Whole electrons as constraints: HSiSi⁻ as the Si1–Si2 bond stretches, (8e, 8o)

The model geometry is linear, with these bond lengths in Å: Si1–Si2 2.08; Si2–H 1.52. From there Si1–Si2 is set to r = 2.08, 4.2, 5.2 and 6.7 Å, the pieces moving rigidly. At each point H is the Coulomb Hamiltonian of 8 electrons in the 8 active orbitals of a ¹A₁ CASSCF/cc-pVDZ solution, with 11 inner orbitals (7 a₁, 2 b₁, 2 b₂) kept full. This finite model is defined by its integrals in double precision, and its lower bounds say nothing about the continuum.

The active orbitals are rotated to diagonalize their Löwdin population on one side of the bond, A (Si1), assigned to A if that exceeds ½, and made natural within each side. At 6.7 Å, A has orbitals 1 and 2 of these (C2v labels), where outer means beyond the valence shells:
1 (b₁): Si1 3pπ
2 (b₂): Si1 3pπ
3 (a₁): σ(Si2–H); Si2 3s 56%, H 1s 39%
4 (a₁): σ on Si2; Si2 3p 46%, Si2 3s 34%
5 (b₁): Si2 3pπ
6 (b₂): Si2 3pπ
7 (a₁): σ*(Si2–H); Si2 3p 46%, H 1s 34%, non-valence 12%
8 (a₁): outer Si2 dσ

E(r) is H's lowest singlet eigenvalue, in millihartree (mEh) from −578.440 hartree, and the stretching energy is E(6.7 Å) − E(2.08 Å). Do the density-matrix lower bounds share out fractions of an electron, and what does it buy to forbid that?

Energy bounds are rounded outwards (lower ones down, upper ones up). The gaps and percentages that follow come from the printed numbers.

⟨H⟩ is linear in the one- and two-electron density matrices (the moments), so its minimum under conditions that every state obeys is a lower bound, here certified in interval arithmetic. The minimizing moments are called the optimum. With annihilators a, occupations n = a†a and their total N, ⟨B†B⟩ ≥ 0 for any linear combination B of monomials aa (D), a†a† (Q) or a†a (G). For aaa (T1) or a†aa (T2), the three-electron terms cancel in ⟨B†B + BB†⟩ ≥ 0. The moments are spin-invariant, and obey the sum rules ⟨X(N − 8)⟩ = ⟨XS_z⟩ = 0 for X = 1 or a†a.

A count K, meaning a sum of occupations with integer coefficients, has integer eigenvalues, so ⟨(K − j)(K − j − 1)⟩ ≥ 0 for every whole j. This cut is linear in the moments. It says that if ⟨K⟩ has the fractional part f, then K's variance is at least f(1 − f), where G only asks for 0.

Full CI gives a numerically exact trial state Ψ, and a stretching energy of 124.227 mEh. Each lower bound below is followed by its gap to the trial energy, as a share of that. N_A counts the active electrons on A, and is listed by its mean and variance (rounded and uncertified). A ! marks a variance that no state could have.
r | E ≤ | N_A in Ψ | E ≥ by DQG | its N_A | E ≥ by DQG+T1+T2 | its N_A
2.08 Å | 0.124 | 3.112, 0.698 | −11.61 (9.4%) | 3.118, 0.640 | −0.838 (0.77%) | 3.112, 0.685
4.2 Å | 112.067 | 2.009, 0.012 | 103.06 (7.3%) | 2.139, 0.017 ! | 110.241 (1.5%) | 2.100, 0.012 !
5.2 Å | 120.830 | 2.001, 0.001 | 107.35 (11%) | 2.206, 0.002 ! | 114.15 (5.4%) | 2.187, 0.001 !
6.7 Å | 124.351 | 2.000, 0.000 | 105.92 (15%) | 2.247, 0.000 ! | 112.86 (9.3%) | 2.234, 0.000 !
So at 6.7 Å, DQG and DQG+T1+T2 share the charge between the sides as no state or mixture of states could. (A's number of orbitals is 2 at 6.7 Å but 3 at 2.08 Å, which shifts N_A between rows by itself.)

At 6.7 Å, Ψ has the leading weights |11221100⟩ 0.967, |11201120⟩ 0.011, |11121110⟩ 0.0084, |11211110⟩ 0.0041 (digits are occupations), and the mean occupations 1.00, 1.00, 1.98, 1.97, 1.00, 1.00, 0.04, 0.01. The DQG optimum has 1.12, 1.12, 1.97, 1.95, 0.88, 0.88, 0.05, 0.01. A search over coefficients 0 and ±1 now adds, at first one at a time, cuts that are violated by over 0.001 (n with no arrow counts both spins). Each line describes the optimum under the cuts above it, only the first few are shown, and a sum marked ≈ was taken before rounding. From DQG, each line's cut is the best of up to six tried, except an opening one for N_A.

From DQG, where E ≥ 105.92:
K = N_A = n₁ + n₂ has the mean 1.124 + 1.124 ≈ 2.247 and, from its terms' variances and covariances, the variance 0.108 + 0.108 + 2(−0.108) ≈ 0.000, below 0.247×0.753 = 0.186 (in Ψ, 2.000 and 0.000). Imposing ⟨(K − 2)(K − 3)⟩ ≥ 0 gives E ≥ 120.07, with 77% of the gap closed.
K = n₁↑ + n₂↑ + n₃↑ + n₄↓ + n₅↑ + n₆↑ − n₂↓ − n₃↓ − n₄↑ − n₅↓ − n₆↓ has the mean 0.500 and the variance 0.238, below 0.500×0.500 = 0.250 (in Ψ, 0.500 and 0.304). Imposing ⟨K(K − 1)⟩ ≥ 0 gains next to nothing.
K = n₂↑ + n₄↑ − n₄↓ has the mean 0.500 and the variance 0.236, below 0.500×0.500 = 0.250 (in Ψ, 0.500 and 0.258). Imposing ⟨K(K − 1)⟩ ≥ 0 gives E ≥ 120.13, with 77% of the gap closed so far.
K = n₁ + n₂ + n₅ + n₆ − n₇↑ − n₈↑ has the mean 3.9771 and the variance 0.0159, below 0.9771×0.0229 = 0.0224 (in Ψ, 3.9740 and 0.0256). Imposing ⟨(K − 3)(K − 4)⟩ ≥ 0 gives E ≥ 120.18, with 77% of the gap closed so far.

From DQG+T1+T2, where E ≥ 112.86:
K = N_A = n₁ + n₂ has the mean 2.234 and the variance 0.000, below 0.234×0.766 = 0.179 (in Ψ, 2.000 and 0.000). Imposing ⟨(K − 2)(K − 3)⟩ ≥ 0 gives E ≥ 124.287, with 99.4% of the gap closed.

At 4.2 Å, the orbitals are 1 [Si1 3pπ, b₁], 2 [Si1 3pπ, b₂], 3 [σ(Si2–H), a₁], 4 [σ on Si2, a₁], 5 [Si2 3pπ, b₁], 6 [Si2 3pπ, b₂], 7 [σ*(Si2–H), a₁] and 8 [outer σ, a₁], with the first 2 on A. Ψ has the leading weights |11221100⟩ 0.947, |11211110⟩ 0.011, |11201120⟩ 0.010, |11121110⟩ 0.0076, and the mean occupations 1.00, 1.00, 1.98, 1.96, 1.00, 1.00, 0.05, 0.01. The DQG optimum has 1.07, 1.07, 1.97, 1.95, 0.94, 0.94, 0.06, 0.01.

From DQG, where E ≥ 103.06:
K = N_A = n₁ + n₂ has the mean 1.070 + 1.070 ≈ 2.139 and, from its terms' variances and covariances, the variance 0.065 + 0.065 + 2(−0.057) ≈ 0.017, below 0.139×0.861 = 0.120 (in Ψ, 2.009 and 0.012). Imposing ⟨(K − 2)(K − 3)⟩ ≥ 0 gives E ≥ 106.40, with 37% of the gap closed.
K = n₃↑ + n₄ + n₇ + n₈ has the mean 3.0083 and the variance 0.0050, below 0.0083×0.9917 = 0.0082 (in Ψ, 3.0106 and 0.0110). Imposing ⟨(K − 3)(K − 4)⟩ ≥ 0 gives E ≥ 106.43, with 37% of the gap closed so far.

From DQG+T1+T2, where E ≥ 110.241:
K = N_A = n₁ + n₂ has the mean 2.100 and the variance 0.012, below 0.100×0.900 = 0.090 (in Ψ, 2.009 and 0.012). Imposing ⟨(K − 2)(K − 3)⟩ ≥ 0 gives E ≥ 111.703, with 80% of the gap closed.

The lower bounds after up to 31 such cuts each (at most 12 a round), with the share of each gap that the cut for N_A alone closes, and that all of them close (– if the search found none violated by over 0.001 at the start, or there was no gap):
r | DQG and cuts | N_A alone | all cuts | DQG+T1+T2 and cuts | N_A alone | all cuts
2.08 Å | −11.55 (9.4%) | – | 0.5% | −0.838 (0.77%) | – | –
4.2 Å | 106.44 (4.5%) | 37% (E ≥ 106.40) | 38% | 111.703 (0.29%) | 80% (E ≥ 111.703) | 80%
5.2 Å | 116.57 (3.4%) | 67% (E ≥ 116.38) | 68% | 120.736 (0.076%) | 99% (E ≥ 120.736) | 99%
6.7 Å | 120.33 (3.2%) | 77% (E ≥ 120.07) | 78% | 124.287 (0.052%) | 99.4% (E ≥ 124.287) | 99.4%

At 6.7 Å, DQG with cuts (9.5 s, the whole search included) is tighter than DQG+T1+T2 without (2.5 s). In this orbital space the stretching energy is at least 105.92 − 0.124 = 105.796 mEh by DQG, and at least 124.287 − 0.124 = 124.163 by DQG+T1+T2 and cuts.